A donor in an anisotropic sheet and a parabolic channel

The masses along x and y are 1 and 0.5. In effective atomic units H = ½p_x² + p_y² + 0.0625y² − 1/r. Enclose E, the lowest level with even parity under x → −x and even parity under y → −y, in the 2D continuum.

Bounds are rounded outwards (lower ones down, upper ones up), and each ε up to which W ≥ 0 is proved is rounded down. Gaps and percentages come from the printed numbers.

Without the attraction the spectrum starts at E₀ = 0.25, the zero-point energy of the well.

Lowering every inverse mass to 1 and dropping the harmonic term leaves a Coulomb level with n = 1/2, so E ≥ −1/(2·1·0.5²) ≥ −2.000. From above, the trial function e^(−λr) with n, abs(m) = 1/2, 0 has ⟨H⟩ = 0.75λ² − 2λ + (3/64)/λ², and λ = 1.4 gives E ≤ −1.306.

To prove E ≥ ε, show that H − ε has no negative eigenvalue. For a share t of the kinetic energy, write H − ε = [t(p² + λ²)/2 − 1/r] + W. The bracket is diagonal in the Sturmians, which are Coulomb functions with the common exponent λ and ⟨1/r⟩ = 1. Its entries are tλn − 1, with n = radial nodes + |m| + ½, so only the first few are negative. W is a sum of squares ‖Xψ‖². Projecting each Xψ on a few Sturmians can only lower it, and leaves a finite matrix (Bazley–Fox).

Take t = 1, λ = 1.8 and ε = −1.496, so that W = 0.5|p_y − 0.25iy|² + 0.03125y² + 0.001 in this sector, where |X|² means X†X. Drop the last term, which is positive. Let c₁ to c₈ be ψ's coefficients on (n, abs(m)) = (1/2, 0), (3/2, 0), (5/2, 0), (5/2, 2), (7/2, 0), (7/2, 2), (9/2, 0), (9/2, 2). The bracket is nonnegative on all others, and on these it gives
  −0.1c₁² + 1.7c₂² + 3.5c₃² + 3.5c₄² + 5.3c₅² + 5.3c₆² + 7.1c₇² + 7.1c₈².
Projected on n ≤ 5/2, the term in |p_y − 0.25iy|² adds
  0.1548(c₁ + 0.9122c₂ − 1.060c₃ + 2.028c₄ − 0.9641c₅ + 1.100c₆ + 0.1122c₇ − 0.1254c₈)²
  + 0.1307(c₂ + 0.8918c₃ − 0.5935c₄ − 2.108c₅ + 2.442c₆ + 0.2159c₇ − 0.2414c₈)².
The term in y² adds
  0.002009(c₁ − 3c₂ + 3c₃ − (5√3/3)c₄ − c₅ + (√15/3)c₆)²
  + 0.008038(c₂ − 3c₃ + (5√3/6)c₄ + 3c₅ − (2√15/3)c₆ − c₇ + (√5/2)c₈)².
The sum has the diagonal 0.0568, 1.99, 3.87, 4.22, 6.10, 6.32, 7.12, 7.12. Eliminating c₈ down to c₁ gives the pivots 7.12, 7.12, 6.32, 5.97, 4.21, 3.81, 1.92, 0.018. With no negative pivots, E ≥ −1.496.

Now every square is projected on n ≤ N + 1 and abs(m) ≤ max abs(m) + 1. The upper bound is Rayleigh–Ritz's on n ≤ N, with its own λ, and both are checked in interval arithmetic.
N | max abs(m) | functions | λ | t | lower | upper | gap/binding | seconds, given λ
1/2 | 0 | 1 | 1.8 | 0.99997 | −1.51 | −1.306 | 0.13 | 0.04
3/2 | 1 | 2 | 1.8 | 0.97 | −1.448 | −1.307 | 0.087 | 0.05
5/2 | 2 | 4 | 1.7 | 0.99997 | −1.416 | −1.3598 | 0.035 | 0.07
9/2 | 4 | 9 | 1.7 | 0.99997 | −1.390 | −1.3657 | 0.015 | 0.05
13/2 | 6 | 16 | 1.7 | 0.99997 | −1.381 | −1.3668 | 0.0088 | 0.05
19/2 | 9 | 30 | 1.7 | 0.99997 | −1.3747 | −1.36738 | 0.0045 | 0.06
27/2 | 13 | 56 | 1.7 | 0.99997 | −1.3715 | −1.36754 | 0.0024 | 0.05
39/2 | 17 | 108 | 1.7 | 0.99997 | −1.3696 | −1.36759 | 0.0012 | 0.07
55/2 | 21 | 198 | 1.7 | 0.99997 | −1.3687 | −1.36760 | 6.8e-4 | 0.1
79/2 | 27 | 378 | 1.7 | 0.99997 | −1.36815 | −1.36761 | 3.3e-4 | 0.3
109/2 | 35 | 684 | 1.7 | 0.99997 | −1.36790 | −1.36761 | 1.8e-4 | 2
The binding energy obeys 1.61761 ≤ E₀ − E ≤ 1.61790, and relative gaps use its lower end. The earlier lower bounds fall short of the best upper one by 39% (heaviest mass) and 7.9% (the worked projection).

At N = 55/2 and ε = −1.3687, W = 0.000015p_x² + 0.500015|p_y − 0.25iy|² + 0.0312490625y² + 0.0487471. Without the term in p_x², the bound is −1.3687; without |p_y − 0.25iy|², the bound is −1.87; without y², the bound is −1.384.

Keeping only the lowest angular momenta, at N = 55/2 and the same λ, with t searched afresh:
max abs(m) | its weight in ψ at N = 109/2 (uncertified) | lower | upper
0 | 0.98726 | −1.3771 | −1.307
2 | 0.01258 | −1.3689 | −1.3663
4 | 1.5e-4 | −1.3687 | −1.36757
6 | 2.4e-6 | −1.3687 | −1.36760
8 | 4.1e-8 | −1.3687 | −1.36760

At N = 55/2 and λ = 1.7, a small t leaves more Sturmians with tλn < 1, and a large t makes W ≥ 0 fail sooner:
t | 1/(tλ) | W ≥ 0 is proved up to ε = | lower
0.1 | 5.88 | 0.093 | −1.418
0.2 | 2.94 | −0.064 | −1.385
0.5 | 1.18 | −0.535 | −1.3723
0.99997 | 0.588 | −1.320 | −1.3687
0.99998 | 0.588 | −1.320 | −1.3687

The best Ritz function's moments (uncertified), with the first trial's in brackets, are ⟨1/r⟩ ≈ 2.85 (2.80), ⟨x²⟩ ≈ 0.273 (0.383), ⟨y²⟩ ≈ 0.455 (0.383), ⟨p_x²⟩ ≈ 1.33 (0.980) and ⟨p_y²⟩ ≈ 0.787 (0.980).

Other levels, bounded the same way:
sector | level | lower | upper | level − E ≥ | ≤
odd in x, even in y | 1 | −0.0333 | −0.0332 | 1.3343 | 1.3347

Varying the coefficient of y²:
coefficient of y² | E₀ | binding at least | at most
0.01 | 0.1 | 1.4925 | 1.4932
0.04 | 0.2 | 1.5780 | 1.5787
0.0625 | 0.25 | 1.6176 | 1.6179
0.16 | 0.4 | 1.7258 | 1.7266